Entropy of a five-state model with exclusions up to second neighbours on the square lattice

Each site of the infinite square lattice is in one of the states a, b, c, d, e. Horizontal, vertical and diagonal neighbours may not form the pairs ae, bc, bd, cc, dd or ee, in either order. All allowed configurations have weight 1. Bound κ = lim Z^(1/N), where Z sums these weights on a rectangle of N sites with free boundaries. The entropy per site is ln κ.

Bounds are rounded outwards (lower ones down, upper ones up). Gaps and percentages come from the printed numbers.

Let λₙ and μₙ be the growth factors of Z per row on an open strip and on a cylinder, with rows of n sites. Building Z column by column instead uses a matrix S that is symmetric, because the weights are mirror symmetric. Rayleigh's principle for S, with half of a strip as trial vector, gives κ^(n−m) ≥ λₙ/λₘ for odd m < n, and tr Sⁿ gives κⁿ ≤ μₙ for even n (Calkin–Wilf).

Each growth factor is the top eigenvalue of a transfer matrix T. Rows equivalent under spatial symmetry or exchanging c with d form one class, as do those joined by a slash, which continue alike. Entry (i, j) sums the weights of all rows of class j that can follow one of class i. Rows that are forbidden, or that nothing can follow, are left out.

Strip of 1, on a, b, c, e: T = [1 1 2 0; 1 1 0 1; 1 0 1 1; 0 1 2 0] has the characteristic factor x³ − 2x² − 5x + 3, so λ₁ ≈ 3.2534.
Strip of 2, on aa, ab, ac, bb, be, cd: T = [1 2 4 1 0 2; 1 2 0 1 0 0; 1 0 2 0 0 0; 1 2 0 1 2 0; 0 0 0 1 0 0; 1 0 0 0 0 0] maps (28, 17, 10, 19, 4, 6) to (133, 81, 48, 89, 19, 28), so 28/6 ≤ λ₂ ≤ 48/10. Numerically, λ₂ ≈ 4.7499. Closing it changes nothing, so μ₂ = λ₂.
Strip of 3, on aaa, aab, aac, aba/bab, abb, abe, aca/cac, acd, bac, bbb, bbe, beb/ebe, cad, cdc: T = [1 2 4 2 2 0 4 4 4 1 0 0 2 2; 1 2 2 2 2 0 0 0 2 1 0 0 0 0; 1 1 3 0 0 0 2 1 1 0 0 0 1 0; 1 2 0 2 2 0 0 0 0 1 0 0 0 0; 1 2 0 2 2 1 0 0 0 1 1 0 0 0; 0 0 0 0 1 0 0 0 0 1 0 0 0 0; 1 0 2 0 0 0 2 0 0 0 0 0 0 0; 1 0 1 0 0 0 0 0 0 0 0 0 0 0; 1 1 1 0 0 0 0 0 1 0 0 0 0 0; 1 2 0 2 2 2 0 0 0 1 2 2 0 0; 0 0 0 0 1 0 0 0 0 1 1 0 0 0; 0 0 0 0 0 0 0 0 0 1 0 0 0 0; 1 0 2 0 0 0 0 0 0 0 0 0 1 0; 1 0 0 0 0 0 0 0 0 0 0 0 0 0] maps (234, 151, 95, 120, 126, 27, 55, 34, 55, 135, 30, 14, 49, 24) to (2265, 1463, 918, 1163, 1220, 261, 534, 329, 535, 1305, 291, 135, 473, 234), so 135/14 ≤ λ₃ ≤ 234/24. Numerically, λ₃ ≈ 9.6832.
Cylinder of 3, on aaa, aab/abb, aac, acd, bbb, bbe: T = [1 6 6 6 1 0; 1 6 0 0 1 0; 1 0 3 0 0 0; 1 0 0 0 0 0; 1 6 0 0 1 3; 0 0 0 0 1 0] maps (42, 33, 8, 5, 34, 4) to (352, 274, 66, 42, 286, 34), so 66/8 ≤ μ₃ ≤ 34/4. Numerically, μ₃ ≈ 8.3299.
Cylinder of 4, on aaaa, aaab, aaac, aabb/abab, aacd, abac, abbb, abeb, acac, acad, acdc, bbbb, bbbe, bebe, cdcd: T = [1 4 8 6 8 8 4 0 4 4 8 1 0 0 2; 1 4 2 6 0 2 4 0 0 0 0 1 0 0 0; 1 1 5 0 2 1 0 0 2 1 1 0 0 0 0; 1 4 0 6 0 0 4 0 0 0 0 1 0 0 0; 1 0 2 0 1 0 0 0 0 0 0 0 0 0 0; 1 1 1 0 0 1 0 0 0 0 0 0 0 0 0; 1 4 0 6 0 0 4 1 0 0 0 1 1 0 0; 0 0 0 0 0 0 1 0 0 0 0 1 0 0 0; 1 0 4 0 0 0 0 0 2 0 0 0 0 0 0; 1 0 2 0 0 0 0 0 0 1 0 0 0 0 0; 1 0 1 0 0 0 0 0 0 0 0 0 0 0 0; 1 4 0 6 0 0 4 4 0 0 0 1 4 2 0; 0 0 0 0 0 0 1 0 0 0 0 1 1 0 0; 0 0 0 0 0 0 0 0 0 0 0 1 0 0 0; 1 0 0 0 0 0 0 0 0 0 0 0 0 0 0] maps (267, 199, 56, 188, 24, 33, 191, 23, 33, 24, 19, 201, 25, 12, 16) to (4472, 3334, 936, 3156, 403, 555, 3204, 392, 557, 403, 323, 3372, 417, 201, 267), so 417/25 ≤ μ₄ ≤ 392/23. Numerically, μ₄ ≈ 16.772.

Each eigenvalue lies between a Rayleigh quotient and the largest ratio (Tv)ᵢ/vᵢ of a positive vector (Collatz–Wielandt), and what follows uses those enclosures unrounded, or the exact values. The table takes the best m, and gives the least gap so far in ln κ over the entropy, Δ ≈ 0.701 per site. The time at n = 5 includes finding μ₅.
n | m | κ ≥ | κ ≤ | gap/Δ | time
2 | 1 | 1.4599 | 2.1795 | 57% | <0.01 s
3 | 1 | 1.7251 | – | 33% | <0.01 s
4 | 3 | 1.9624 | 2.0237 | 4.4% | 0.02 s
5 | 3 | 1.9846 | – | 2.8% | 0.06 s
6 | 5 | 2.0074 | 2.0174 | 0.71% | 0.6 s
7 | 5 | 2.0104 | – | 0.50% | 0.8 s
8 | 7 | 2.01489 | 2.01681 | 0.14% | 17 s

Parity matters here: λ₃/λ₂ = 2.039 exceeds κ. The trial vector may also weight the states a, b, c, d, e along each side of the strip: (3, 3, 1, 1, 0) lifts √(λ₃/λ₁) from 1.7251 to 2.0094, and (3, 3, 1, 1, 0) lifts √(λ₅/λ₃) from 1.98463 to 2.01617.

Altogether 2.01617 ≤ κ ≤ 2.01681, so 0.70119 ≤ ln κ ≤ 0.70152. Averaging each interaction independently, like Pauling, gives κ ≈ 5 × (16/25)² × 256/625 = 0.83886, whose logarithm lies 125% of Δ below the lower bound.